Consistent marginals for the quantum East model

Each site n ∈ ℤ has a spin ½, with Pauli matrices Xₙ, Yₙ, Zₙ, and

H = Σₙ [−Xₙ + ZₙXₙ₊₁ − 0.5 Zₙ].

Bound the ground-state energy per site, e, by requiring a cluster's density matrix to look translation invariant.

Gaps and percentages come from the printed, rounded numbers, unless stated otherwise.

On sites 1, 2, 3, sharing each term equally among its copies gives

K = −(1/3) (X₁ + X₂ + X₃) + (1/2) (Z₁X₂ + Z₂X₃) − (1/6) (Z₁ + Z₂ + Z₃),

whose translates add up to H. The lowest of the 8 levels of K is −1.28762. So e ≥ −1.2877 (bounds are verified and rounded outwards). Averaged over translations, the true state has the same reduced density matrix (marginal) on sites 1, 2 and on 2, 3, and minimizing ⟨K⟩ under that condition raises the bound to −1.1213. To see what matters, each row below requires one more operator to have the same mean on all its copies in the cluster. Each was picked for its gain and simplicity, from up to 13 tried at that step.

operator | copies' means in the previous optimal density matrix | e ≥ | part of the full gain so far
Zₙ | −0.45, −0.54, 0.37 | −1.1445 | 86%
Xₙ | 0.855, 0.781, 0.837 | −1.1220 | 99.6%

The multipliers of these conditions add terms that cancel between translates. Rounded, they give the certificate

K′ = −0.94 X₂ − 0.06 X₃ + 0.5 Z₁X₂ + 0.5 Z₂X₃ − 0.44 Z₁ − 0.08 Z₂ + 0.02 Z₃.

The lowest of the 8 levels of K′ is −1.12494. So e ≥ −1.1250. The last row's −1.1220 uses the multipliers before rounding, and the full −1.1213 uses all the conditions, in separate certificates.

On sites 1…4, equal shares give −1.2362, and equal marginals on 1, 2, 3 and on 2, 3, 4 give −1.117540.

operator | copies' means in the previous optimal density matrix | e ≥ | part of the full gain so far | lost if only this row is dropped (from unrounded values)
Zₙ | −0.48, −0.42, −0.49, 0.40 | −1.1332 | 87% | 98%
Xₙ | 0.883, 0.837, 0.835, 0.882 | −1.1244 | 94% | 7%
XₙXₙ₊₁ | 0.789, 0.755, 0.788 | −1.1183 | 99% | 5%

Rounded, the multipliers of these conditions give

K″ = −0.35 X₁ − 0.3 X₂ − 0.35 X₃ + 0.33 Z₁X₂ + 0.34 Z₂X₃ + 0.33 Z₃X₄ − 0.32 Z₁ − 0.18 Z₂ + 0.36 X₁X₂ − 0.36 X₂X₃.

The lowest of the 16 levels of K″ is −1.1211. So e ≥ −1.1211. The last row's −1.1183 uses the multipliers before rounding, and the full −1.117540 uses all the conditions, in separate certificates.

Matrix-product states of bond dimension χ give e ≤ −1.117414 (χ = 2), −1.117478 (χ = 4) and −1.117479 (χ = 8 to 32). The best product state found has −1.090592, so the correlation energy is about 0.026887. The table's three lower bounds impose no condition, equal means for the terms of H, and equal marginals. The gap from the third to −1.117479 is given relative to the correlation energy.

cluster | states | no condition | terms of H | marginals | gap | time
1, 2 | 4 | −1.440 | −1.187 | −1.187 | 259% | 0.3 s
1, 2, 3 | 8 | −1.2877 | −1.1214 | −1.1213 | 14% | 0.02 s
1…4 | 16 | −1.2362 | −1.1194 | −1.117540 | 0.23% | 0.02 s
1…5 | 32 | −1.210 | −1.1187 | −1.117538 | 0.22% | 0.03 s
1…6 | 64 | −1.193 | −1.11832 | −1.117480 | 0.0037% | 0.1 s

Hence −1.117480 ≤ e ≤ −1.117479. The lower bound comes from the marginals on sites 1…6, by a separate certificate that is not printed. On sites 1…6, operators outside H close 99.9% of the gap left at −1.11832.

uncertified mean | optimum on 3 spins | on 6 | trial state
Xₙ | 0.879 | 0.896 | 0.896
ZₙXₙ₊₁ | −0.413 | −0.402 | −0.402
Zₙ | −0.341 | −0.362 | −0.362

The optimum has entropy 0.02 bits on sites 1, 2, 3 but 0.19 on 1, 2, a drop that no translation-invariant state can have. On 1…6 the drop is 0.12 bits.

With coefficient g on O = Zₙ, equal marginals within sites 1…6 and freshly optimized trial states with χ ≤ 16 give:

g | e ≥ | e ≤ | product state | gap | ⟨O⟩ at the optimum | in the trial state
−0.25 | −1.218324 | −1.218319 | −1.183684 | 0.014% | −0.442 | −0.442
−0.5 | −1.117480 | −1.117479 | −1.090592 | 0.0037% | −0.362 | −0.362
−0.75 | −1.039837 | −1.039823 | −1.025824 | 0.10% | −0.253 | −0.252
−1 | −1.000001 | −0.999999 | −1.000000 | too little correlation energy | 0.474 | 0.000
−1.5 | −1.500001 | −1.499999 | −1.500000 | too little correlation energy | 1.000 | 1.000